⁷⁵Ni in the p3/2–f5/2–p1/2–g9/2 shell model with pairing and quadrupole forces, spin 5/2

⁷⁵Ni is modelled as 19 neutrons outside an inert ⁵⁶Ni core, in the finite basis of the orbits 1p3/2, 0f5/2, 1p1/2 and 0g9/2 at ε = 0, 0.8, 1.1 and 3.5 MeV. They interact only through pairing of time-reversed states, with G = 0.3 MeV (so that a J = 0 pair in one orbit gains (j + ½)G), and the force −0.1 MeV·(r₁r₂/b²)² P₂(cos θ₁₂) between distinct nucleons, for oscillator orbitals of length b. Bound E, the lowest of the 26 levels with spin I = 5/2 and either parity.

Bounds are rounded outwards (lower ones down, upper ones up). Gaps come from the printed numbers.

Some diagonal elements of the interaction V, in MeV:
f5/2–f5/2, J = 0, 2, 4: −1.36, −0.05, 0.23
f5/2–p1/2, J = 2, 3: −0.06, 0.28
f5/2–g9/2, J = 2…7: −0.47, −0.16, 0.13, 0.30, 0.22, −0.26
p1/2–p1/2, J = 0: −0.30
p1/2–g9/2, J = 4, 5: 0, 0
g9/2–g9/2, J = 0, 2, 4, 6, 8: −2.23, −0.48, −0.01, 0.36, 0.13
Between J = 0 pairs in p3/2, f5/2, p1/2, g9/2, V ≈ [−1.00, −0.83, −1.00, −0.95; −0.83, −1.36, −1.00, −1.16; −1.00, −1.00, −0.30, −0.67; −0.95, −1.16, −0.67, −2.23].

Average over all determinants of (p3/2)⁴ (f5/2)⁶ (p1/2)² (g9/2)⁷. Pair counts times means of the unrounded V are 6·0.0350 for p3/2–p3/2, 24·0.0200 for p3/2–f5/2, 8·0.2025 for p3/2–p1/2, 15·0.0326 for f5/2–f5/2, 12·0.1400 for f5/2–p1/2, 1·(−0.3000) for p1/2–p1/2 and 21·0.0481 for g9/2–g9/2, with a mean of 0 for the other 84 pairs. With Σε = 31.5, this centroid, taken without regard to spin, is 36.69.

H is the sum over 171 pairs of V + (ε₁ + ε₂)/18, whose lowest eigenvalues are at least −4.002 (J = 0⁺), −0.666 (J = 2⁺), −0.623 (J = 0⁺), −0.292 (J = 0⁺), −0.256 (J = 1⁺), −0.234 (J = 3⁻) and −0.233 (J = 2⁻). So E ≥ 171·(−4.002) ≥ −684.35. By Sasaki's bound one pair state holds at most (19 − 1)/2 = 9 pairs, so filling the multiplets gives E ≥ 9·(−4.002) + 45·(−0.666) + 9·(−0.623) + 9·(−0.292) + 27·(−0.256) + 63·(−0.234) + 9·(−0.233) ≥ −97.98.

Minimizing ⟨H⟩ over two-body density matrices that obey necessary conditions gives a lower bound. Coupled to good angular momentum, the matrix has 65 entries, with ⟨I²⟩ = 35/4 (which fixes the spin only on average). D, Q and G require ⟨O†O⟩ ≥ 0 for O = aa, a†a† and a†a, and T1 and T2 require ⟨O†O + OO†⟩ ≥ 0 for a†a†a† and a†a†a, in blocks labelled by the rank and parity of O. Where a row's optimum clearly violates a block not yet imposed, one is named.
conditions | blocks, largest size | E ≥ | gap | violated eigenvalue | time
D | 13, 6 | −410.66 | 10667% | G(1⁺): −33 | 30 ms
DQ | 26, 6 | 30.28 | 144% | G(1⁺): −0.13 | 50 ms
DG | 29, 9 | 29.30 | 167% | Q(2⁺): −0.29 | 70 ms
DQG | 42, 9 | 32.87 | 82% | T2(3/2⁺): −0.018 | 80 ms
+T1 | 63, 16 | 32.87 | 82% | T2(3/2⁺): −0.018 | 0.2 s
+T2 | 88, 50 | 33.04 | 78% | – | 1 s
From above, diagonalization in the better parity sector (64 states, 50 ms) gives 36.30. So 33.04 ≤ E ≤ 36.30 MeV, with the lower bound from the +T2 row, whose own certificate isn't printed. Gaps to that upper bound are shares of 4.19 MeV, the depth of V's lowest eigenvalue.

In the trial state, the DQG certificate's squares make up its gap of 3.43 MeV (G 96%, Q 4%). Of its 16 G blocks, these matter most. Listed, from unrounded values, are the lowest eigenvalue at the DQ optimum, the MeV lost if the block is dropped, its squares' value in the trial state, and the main transitions in its leading square.
block | eigenvalue | loss | value | transitions
(3⁺) | −0.13 | 0.16 | 0.41 | 93% g9/2→g9/2
(2⁻) | −0.05 | 0.029 | 0.58 | 92% g9/2→f5/2, 8% f5/2→g9/2
(3⁻) | −0.05 | 0.022 | 0.47 | 55% g9/2→p3/2, 38% g9/2→f5/2
(4⁻) | −0.09 | 0.017 | 0.33 | 42% g9/2→p1/2, 30% g9/2→p3/2, 15% g9/2→f5/2
(1⁺) | −0.13 | 0.010 | 1.10 | 37% f5/2→p3/2, 27% p3/2→f5/2, 14% p3/2→p3/2
(5⁺) | −0.08 | 0.0090 | 0.10 | 98% g9/2→g9/2
(5⁻) | −0.09 | 0.0081 | 0.19 | 43% g9/2→p1/2, 27% g9/2→f5/2, 17% g9/2→p3/2

The orbits' occupations (uncertified), and the number of pairs in the fullest J = 0 state:
optimum | p3/2 | f5/2 | p1/2 | g9/2 | pairs
DQ | 3.81 | 5.69 | 1.74 | 7.76 | 2.73
DQG | 3.92 | 5.83 | 1.87 | 7.38 | 1.89
+T1 | 3.92 | 5.83 | 1.87 | 7.38 | 1.89
+T2 | 3.92 | 5.84 | 1.87 | 7.37 | 1.84
diagonalization | 3.96 | 5.03 | 1.88 | 8.12 | 1.53

The lowest level of each of these spins, with the same H, has these two lower bounds and upper bound:
I | DQG | +T2 | E ≤
1/2 | 32.70 | 32.80 | 35.25
3/2 | 32.76 | 32.89 | 36.81
5/2 | 32.87 | 33.04 | 36.30
7/2 | 33.03 | 33.27 | 35.93
9/2 | 33.26 | 33.56 | 34.45
11/2 | 33.59 | 33.94 | 36.54
13/2 | 33.98 | 34.40 | 36.54
These figures can't order I = 1/2, 3/2, 5/2, 7/2, 11/2 or 13/2 against I = 9/2. A mixture of the I = 1/2 and 9/2 trial states has the same ⟨I²⟩ as I = 5/2 and an energy of at most 34.99, so no further positivity condition could lift that spin's bound above that energy.